Exact dimer ground states of a spin-1 chain with two dimers per cell

Each cell n ∈ ℤ has spins aₙ, bₙ, cₙ and dₙ of length 1 (ħ = 1), in that order. With Tₙ = aₙ + bₙ and Uₙ = cₙ + dₙ,

H = D + λV, D = Σₙ [0.5 Tₙ² + Uₙ²], V = Σₙ [cₙ·Tₙ₊₁ + bₙ·Uₙ].

Singlets on these dimers have energy 0. Bracket the range −λ₋ ≤ λ ≤ λ₊ in which no state is lower.

Bounds are rounded outwards (lower ones down, upper ones up), but values after ≈ are rounded to the nearest. Percentages come from the printed bounds.

If C is a spin, or a sum of spins, outside a dimer of total spin T, and has length at most ℓ, then −r T²/2 ≤ C·T ≤ ℓ T²/2, with r = 1 for ℓ = ½ and ℓ + 1 otherwise, the triplet being the worst case. H ≥ 0 as long as each dimer's term in D pays for its terms in λV.

For λ > 0, the terms of V, grouped by dimer, obey cₙ₋₁·Tₙ ≥ −2 Tₙ²/2 and bₙ·Uₙ ≥ −2 Uₙ²/2, so λ₊ ≥ 1/2. H is also the sum of the translates of

0.5 T₂² + U₁² + λ[c₁·T₂ + b₁·U₁],

which on b₁…b₂ first turns negative at |λ| = 1.0000 for total spin 0, 0.9414 for 1, 1.2693 for 2 and 1.6280 for 3 (and no sooner for any other), so λ₊ ≥ 0.941.

Any state with ⟨λV⟩ < 0 wins once |λ| > ⟨D⟩/|⟨V⟩|. Trial states that gained little or nothing are left out. As a product state that repeats every two cells, couple b₁ with d₁ to a singlet, so that ⟨b₁·d₁⟩ = −2; couple a₂ + b₂ (spin 2) with c₁ to total spin 1, pointing down, so that, for example, ⟨c₁·a₂⟩ = −3/2, ⟨aᶻ₂⟩ = −3/4 and ⟨cᶻ₁⟩ = 1/2; likewise d₂ + a₃ with c₂, pointing up. Per cell this has ⟨D⟩ = 5 and ⟨V⟩ = −107/32, so λ₊ ≤ 160/107 ≈ 1.4953. The best state of a finite run, with singlets elsewhere, gives λ₊ ≤ 1.2899 on c₁…b₂ (total spin 1), 1.1065 on a₁…b₂ (1) and 1.0551 on c₁…b₃ (1). Matrix-product states of bond dimension χ give λ₊ ≤ 1.8312/1.8283 ≤ 1.0016 (χ = 8) and 1.5994/1.6083 ≤ 0.9945 (χ = 16). Sharing each term among its copies in a cluster, equally or optimally, gives these lower bounds on λ₊:

best cluster tried of each length | equal shares | optimized | short of 0.9945 by | time
b₁…b₂ | 0.941 | 0.941 | 5.4% | 0.04 s
b₁…c₂ | 0.941 | 0.941 | 5.4% | 0.07 s
b₁…d₂ | 0.8449 | 0.962 | 3.3% | 0.2 s
a₁…d₂ | 0.619 | 0.964 | 3.1% | 3 s

So 0.964 ≤ λ₊ ≤ 0.9945. The lower bound comes from the row a₁…d₂, and the upper from the state with χ = 16, by separate certificates that are not printed.

For λ < 0, the terms of −V, grouped by dimer, obey −cₙ₋₁·Tₙ ≥ −Tₙ²/2 and −bₙ·Uₙ ≥ −Uₙ²/2, so λ₋ ≥ 1. H is also the sum of the translates of

0.5 T₂² + U₁² + λ[c₁·T₂ + b₁·U₁],

which on b₁…b₂ first turns negative at |λ| = 1.6239 for total spin 1, 1.3395 for 2, 1.6872 for 3 and 1.8664 for 4 (and no sooner for any other), so λ₋ ≥ 1.339.

As a product state that repeats every cell, couple c₁ + a₂ (spin 2) with d₁ to total spin 1, pointing up, so that, for example, ⟨c₁·d₁⟩ = −3/2, ⟨cᶻ₁⟩ = 3/4 and ⟨dᶻ₁⟩ = −1/2; point b₁ up. Per cell this has ⟨D⟩ = 15/4 and ⟨V⟩ = 2, so λ₋ ≤ 15/8 ≈ 1.8750. Finite runs give λ₋ ≤ 1.6686 on c₁…b₂ (total spin 1), 1.4772 on a₁…b₂ (1) and 1.4221 on c₁…b₃ (1). Matrix-product states give λ₋ ≤ 1.36922/0.97348 ≤ 1.4066 (χ = 8), 1.17386/0.84077 ≤ 1.3962 (χ = 16) and 1.11449/0.80083 ≤ 1.3917 (χ = 32). Clusters give these lower bounds on λ₋:

best cluster tried of each length | equal shares | optimized | short of 1.3917 by | time
b₁…b₂ | 1.339 | 1.339 | 3.8% | 0.04 s
b₁…c₂ | 1.339 | 1.339 | 3.8% | 0.08 s
b₁…d₂ | 1.215 | 1.351 | 2.9% | 0.3 s
c₁…b₃ | 1.140 | 1.354 | 2.7% | 3 s

So 1.354 ≤ λ₋ ≤ 1.3917. The lower bound comes from the row c₁…b₃, and the upper from the state with χ = 32, by separate certificates that are not printed.